The magnetization curve of the spin-(½, ½, 1, ½, ½) Heisenberg chain of bow ties

Each cell n ∈ ℤ has spins aₙ, bₙ, cₙ, dₙ and fₙ of lengths ½, ½, 1, ½ and ½ (ħ = 1), and

H = H₀ − h Sᶻ_total, with H₀ = Σₙ [aₙ·cₙ + bₙ·cₙ + cₙ·dₙ + cₙ·fₙ + 0.5 (aₙ·bₙ + dₙ·fₙ) + dₙ·aₙ₊₁ + fₙ·bₙ₊₁].

Bound M, the ground state's Sᶻ per cell, for h ≥ 0.

Bounds on energies, M and h are rounded outwards (lower ones down, upper ones up). Widths come from the printed bounds.

Let e(h) be the ground-state energy per cell. At h = 3.3, the translates of

K = a₂·c₂ + b₂·c₂ + c₁·d₁ + c₁·f₁ + 0.5 a₂·b₂ + 0.5 d₁·f₁ + d₁·a₂ + f₁·b₂ − 3.3 aᶻ₂ − 3.3 bᶻ₂ − 1.65 cᶻ₁ − 1.65 cᶻ₂ − 3.3 dᶻ₁ − 3.3 fᶻ₁

add up to H. The lowest sectors of K begin at −6.332 for total Sᶻ = 1 (30 states), −7.056 for 2 (17), −7.2265 for 3 (6) and −7.15 for 4 (1). So e(3.3) ≥ −7.227.

Below, L ≤ e comes in the same way from clusters of up to nine spins, with the best added operator that cancels between translates. These are separate certificates, which are not printed, and L(3.3) = −7.212 improves on the bound from K. A matrix-product state with ⟨H₀⟩ ≤ ε and magnetization m (both rounded safely) gives e ≤ U = ε − hm, rounded up. Reversing all spins shows that M ≥ 0 for h > 0. A ground state at h is a trial state at h′, so (h′ − h)M ≤ U(h) − L(h′), and the best h′ on each side gives the last column. A cluster certificate proves M = 3 for h > 3.415.

h | ε | m | U | L | proved M
0 | −3.4089 | 0 | −3.4089 | −3.514 | within ±0.29
0.3 | −3.3812 | 0.1101 | −3.4142 | −3.526 | 0 to 0.50
0.6 | −3.2805 | 0.3354 | −3.4817 | −3.582 | 0 to 0.72
0.9 | −3.1034 | 0.5703 | −3.6166 | −3.713 | 0.15 to 0.95
1.2 | −2.7946 | 0.8623 | −3.8293 | −3.91 | 0.41 to 1.09
1.5 | −2.6232 | 1 | −4.1232 | −4.183 | 0.71 to 1.20
1.8 | −2.4827 | 1.0787 | −4.4243 | −4.482 | 0.85 to 1.46
2.1 | −1.7927 | 1.4338 | −4.8036 | −4.862 | 1.07 to 1.75
2.4 | −0.9174 | 1.8213 | −5.2885 | −5.327 | 1.42 to 2.04
2.7 | −0.4815 | 2 | −5.8815 | −5.91 | 1.84 to 2.10
3 | −0.4815 | 2 | −6.4815 | −6.509 | 1.92 to 2.44
3.3 | 1.363 | 2.589 | −7.1807 | −7.212 | 2.23 to 2.90
3.6 | 2.75 | 3 | −8.05 | −8.05 | 3

The trial states stay at m ≈ 2 (2/3 of saturation) from h = 2.7 to 3, but with U − L up to 0.0285 there, M is held only loosely. The trial state at h = 2.7 has, averaged over n, ⟨aᶻₙ⟩ = 0.387, ⟨bᶻₙ⟩ = 0.387, ⟨cᶻₙ⟩ = 0.450, ⟨dᶻₙ⟩ = 0.387, ⟨fᶻₙ⟩ = 0.387, ⟨aₙ·cₙ⟩ = −0.222, ⟨bₙ·cₙ⟩ = −0.222, ⟨cₙ·dₙ⟩ = −0.222, ⟨cₙ·fₙ⟩ = −0.222, ⟨aₙ·bₙ⟩ = 0.247, ⟨dₙ·fₙ⟩ = 0.247, ⟨dₙ·aₙ₊₁⟩ = 0.080 and ⟨fₙ·bₙ₊₁⟩ = 0.080.

At h = 3, the rows 2.4 and 3.3 give (−5.327 + 6.4815)/0.6 ≤ M ≤ (−6.4815 + 7.212)/0.3. That interval depends on the cluster (a run of sites in the order a₁, b₁, c₁, d₁, f₁, a₂, …) as follows.

best of up to three clusters of each length, by the sum of both L | L(2.4) | L(3.3) | M(3) | width, as a part of saturation | time
c₁…c₂ | −5.547 | −7.227 | 1.55 to 2.49 | 31% | 0.2 s
a₁…b₂ | −5.377 | −7.242 | 1.84 to 2.54 | 23% | 0.2 s
a₁…c₂ | −5.349 | −7.216 | 1.88 to 2.45 | 19% | 2 s
first table (up to 9 spins) | −5.327 | −7.212 | 1.92 to 2.44 | 17% | 7 s

The rounded table can't prove an exactly flat plateau, but it limits how wide one can be. A state of magnetization M has ⟨H₀⟩ ≥ L + hM for every row of the first table. To be a ground state it must lie at or below every trial energy, which is possible only between the fields listed here for chosen values of M.

M | ⟨H₀⟩ ≥ | lowest h | highest h
0 | −3.514 | 0 | (−3.2805 + 3.514)/0.3354 ≤ 0.70
1 | −2.682 | (−2.682 + 3.1034)/(1 − 0.5703) ≥ 0.98 | (−1.7927 + 2.682)/(1.4338 − 1) ≤ 2.06
2 | −0.509 | (−0.509 + 0.9174)/(2 − 1.8213) ≥ 2.28 | (1.363 + 0.509)/(2.589 − 2) ≤ 3.18